Casimir inequalities for a spin-(1, 1, 5/2) Heisenberg strip with three sites and three squares per cell

Each cell n ∈ ℤ has spins aₙ, bₙ and cₙ of lengths 1, 1 and 5/2 (ħ = 1), and

H = Σₙ [aₙ·bₙ + aₙ·aₙ₊₁ + bₙ·bₙ₊₁ + bₙ·cₙ + cₙ·aₙ₊₁].

Bound the ground-state energy per cell, e, in exact rationals by adding angular momenta.

Bounds and percentage ranges are rounded outwards (lower ends down, upper ends up), but a fraction's decimal after ≈ is rounded to the nearest. The gap and percentages come from the printed bounds.

Averaged over n, let x = ⟨aₙ·bₙ⟩, y = ⟨aₙ·aₙ₊₁ + bₙ·bₙ₊₁⟩/2 and z = ⟨bₙ·cₙ + cₙ·aₙ₊₁⟩/2, so that e = x + 2y + 2z. A block here is two groups of spins, with one coupling inside each and one between them. The pairs in a group of total length A add up to [A(A + 1) − Σs(s + 1)]/2, and groups of lengths A ≥ B have a scalar product in [−B(A + 1), AB]. A block's lowest level, averaged over its images under the lattice's symmetries, is a linear inequality on the means, and a linear program combines these.

Single bonds give x ≥ −2, y ≥ −2 and z ≥ −7/2, so e ≥ −2 − 4 − 7 = −13.

Blocks of three spins:
- b₁·(a₁ + c₁) ≥ −1×(7/2 + 1), so x + z ≥ −9/2 (the last optimum had −11/2).
- a₂·(a₁ + a₃) ≥ −1×(2 + 1), so y ≥ −3/2 (was −2).
- a₂·(a₁ + c₁) ≥ −1×(7/2 + 1), so y + z ≥ −9/2 (was −11/2).
Then e = (x + z) + y + (y + z) ≥ −9/2 − 3/2 − 9/2 = −21/2 = −10.5. An optimal point is x = −3/2, y = −3/2, z = −3.

Blocks of four spins:
- a₂·(a₁ + c₁ + a₃) ≥ −1×(9/2 + 1), so 2y + z ≥ −11/2 (was −6).
Then e = (x + z) + (2y + z) ≥ −9/2 − 11/2 = −10. An optimal point is x = −1, y = −1, z = −7/2. Such blocks of five or six gain nothing in x, y and z alone.

All two-group blocks of up to six among seven consecutive spins (ordered a₁, b₁, c₁, a₂, …), with 12 unknowns, stay at −10.

From above, take products of blocks in which two groups at full length are coupled to their least total spin. The projection theorem gives the moments, and a bond between blocks has their product. Periods of 1, 2 and 3 cells were searched.
- Single spins, repeated every two cells: point a₁, c₁, b₂ up and b₁, a₂, c₂ down. Then x = −1, y = −1 and z = −5/2, so e ≤ −8.
- Pairs: nothing lower was found.
- Up to five spins, repeated every two cells: couple a₁ + c₁ + b₂ (spin 9/2) with b₁ + a₂ (spin 2) to total spin 5/2, pointing up, so that, for example, ⟨b₁·c₁⟩ = −55/18, ⟨a₁·b₁⟩ = −11/9, ⟨cᶻ₁⟩ = 275/126, ⟨aᶻ₁⟩ = 55/63 and ⟨bᶻ₁⟩ = −5/7; point c₂ down. Then x = −11/9, y = (−2×11/9 − 2×275/441)/4 = −407/441 and z = (−2×55/18 − 2×275/126)/4 = −55/21, so e ≤ −407/49 ≈ −8.3061.

Numerically, weighted clusters of 7 spins certify e ≥ −9.658 (0.2 s for the best cluster tried), and a matrix-product state of bond dimension 32 certifies e ≤ −9.302 (2 s). The gap between the rational bounds −10 and −407/49 is 1.69, about 18% of |e| ≈ 9.302. By the numerical bounds, the rational lower bound's own error is 20 to 42% of that gap.

The matrix-product state has x = −1.053, y = −1.010 and z = −3.114 (uncertified). Its excess over −10, which includes its own error, is the sum of each inequality's slack times its multiplier:

inequality | slack | multiplier | product
x + z ≥ −9/2 | 0.333 | 1 | 0.333
2y + z ≥ −11/2 | 0.366 | 1 | 0.366

These products, from the rounded means, add up to 0.699.

With coupling J on the z bonds, e = x + 2y + 2Jz. Other blocks then matter too:
- a₂·(a₁ + b₂ + a₃) ≥ −1×(3 + 1), so x + 2y ≥ −4.
- a₂·(a₁ + c₁ + b₂ + a₃) ≥ −1×(11/2 + 1), so x + 2y + z ≥ −13/2.

J | optimal x, y, z | e ≥
0 to 1/2 | −2, −1, −5/2 | −4 − 5J
1/2 to 4 | −1, −1, −7/2 | −3 − 7J